The magnetization curve of the spin-½ Heisenberg twisted AB₂ chain

Each cell n ∈ ℤ has spins aₙ, bₙ and cₙ of length ½ (ħ = 1), and

H = H₀ − h Sᶻ_total, with H₀ = Σₙ [aₙ·bₙ + cₙ·aₙ₊₁ + 0.25 (aₙ·cₙ + bₙ·aₙ₊₁)].

Bound M, the ground state's Sᶻ per cell, for h ≥ 0.

Bounds on energies, M and h are rounded outwards (lower ones down, upper ones up). Widths come from the printed bounds.

Let e(h) be the ground-state energy per cell. At h = 1.4, the translates of

K = 0.75 a₁·b₁ + 0.25 a₂·b₂ + c₁·a₂ + 0.25 a₁·c₁ + 0.25 b₁·a₂ − 0.5 aᶻ₁ − 0.9 aᶻ₂ − bᶻ₁ − 0.4 bᶻ₂ − 1.4 cᶻ₁

add up to H. The lowest sectors of K begin at −1.279 for total Sᶻ = −½ (10 states), −1.779 for ½ (10), −1.761 for 3/2 (5) and −1.475 for 5/2 (1). So e(1.4) ≥ −1.779.

Below, L ≤ e comes in the same way from clusters of up to ten spins, with the best added operator that cancels between translates. These are separate certificates, which are not printed, and L(1.4) = −1.75094 improves on the bound from K. A matrix-product state with ⟨H₀⟩ ≤ ε and magnetization m (both rounded safely) gives e ≤ U = ε − hm, rounded up. Reversing all spins shows that M ≥ 0 for h > 0. A ground state at h is a trial state at h′, so (h′ − h)M ≤ U(h) − L(h′), and the best h′ on each side gives the last column. A cluster certificate proves M = 1.5 for h > 1.876.

h | ε | m | U | L | proved M
0 | −1.05074 | 0.5 | −1.05074 | −1.05091 | within ±0.51
0.2 | −1.05074 | 0.5 | −1.15074 | −1.15089 | 0.4991 to 0.5002
0.4 | −1.05074 | 0.5 | −1.25074 | −1.25088 | 0.49957 to 0.50020
0.6 | −1.05074 | 0.5 | −1.35074 | −1.35089 | 0.49971 to 0.50025
0.8 | −1.05074 | 0.5 | −1.45074 | −1.45089 | 0.49978 to 0.50034
1 | −1.05074 | 0.5 | −1.55074 | −1.5509 | 0.49983 to 0.50050
1.2 | −1.05074 | 0.5 | −1.65074 | −1.65091 | 0.4998 to 0.5010
1.4 | −1.05074 | 0.5 | −1.75074 | −1.75094 | 0.49 to 0.73
1.6 | −0.4898 | 0.8735 | −1.8874 | −1.8965 | 0.68 to 1.06
1.8 | 0.0357 | 1.1815 | −2.091 | −2.09871 | 0.97 to 1.42
2 | 0.625 | 1.5 | −2.375 | −2.375 | 1.5

The trial energy −1.05074 − 0.5h exceeds L(0) by at most 0.00017 and L(1.4) by at most 0.0002, so 0.5 − 0.00017/h ≤ M ≤ 0.5 + 0.0002/(1.4 − h) in between. For 0.35 ≤ h ≤ 1.05, this keeps M within 0.4995 to 0.5006, where 1/2 is 1/3 of saturation. The trial state at h = 0 has, averaged over n, ⟨aᶻₙ⟩ = −0.224, ⟨bᶻₙ⟩ = 0.362, ⟨cᶻₙ⟩ = 0.362, ⟨aₙ·bₙ⟩ = −0.488, ⟨cₙ·aₙ₊₁⟩ = −0.488, ⟨aₙ·cₙ⟩ = −0.148 and ⟨bₙ·aₙ₊₁⟩ = −0.148.

At h = 0.8, the rows 0 and 1.4 give (−1.05091 + 1.45074)/0.8 ≤ M ≤ (−1.45074 + 1.75094)/0.6. That interval depends on the cluster (a run of sites in the order a₁, b₁, c₁, a₂, …) as follows. The row a₁…b₂ beats the −1.779 of K on the same cluster, because K has only simple weights and no other added operator.

best of up to three clusters of each length, by the sum of both L | L(0) | L(1.4) | M(0.8) | width, as a part of saturation | time
a₁…a₂ | −1.527 | −1.786 | 0 to 0.56 | 37% | 0.04 s
a₁…b₂ | −1.12501 | −1.762 | 0.40 to 0.52 | 8.0% | 0.07 s
a₁…c₂ | −1.0587 | −1.7597 | 0.490 to 0.515 | 1.7% | 0.1 s
b₁…b₃ | −1.054 | −1.7531 | 0.4959 to 0.5040 | 0.54% | 0.2 s
a₁…b₃ | −1.0522 | −1.75143 | 0.4981 to 0.5012 | 0.21% | 0.4 s
a₁…c₃ | −1.05141 | −1.75141 | 0.4991 to 0.5012 | 0.14% | 1 s
first table (up to 10 spins) | −1.05091 | −1.75094 | 0.49978 to 0.50034 | 0.037% | 14 s

The rounded table can't prove an exactly flat plateau, but it limits how wide one can be. A state of magnetization M has ⟨H₀⟩ ≥ L + hM for every row of the first table. To be a ground state it must lie at or below every trial energy, which is possible only between the fields listed here for chosen values of M.

M | ⟨H₀⟩ ≥ | lowest h | highest h
0 | −1.05091 | 0 | (−1.05074 + 1.05091)/0.5 ≤ 0.01
1/2 | −1.05088 | 0 | (−0.4898 + 1.05088)/(0.8735 − 0.5) ≤ 1.51
1 | −0.2965 | (−0.2965 + 0.4898)/(1 − 0.8735) ≥ 1.52 | (0.0357 + 0.2965)/(1.1815 − 1) ≤ 1.84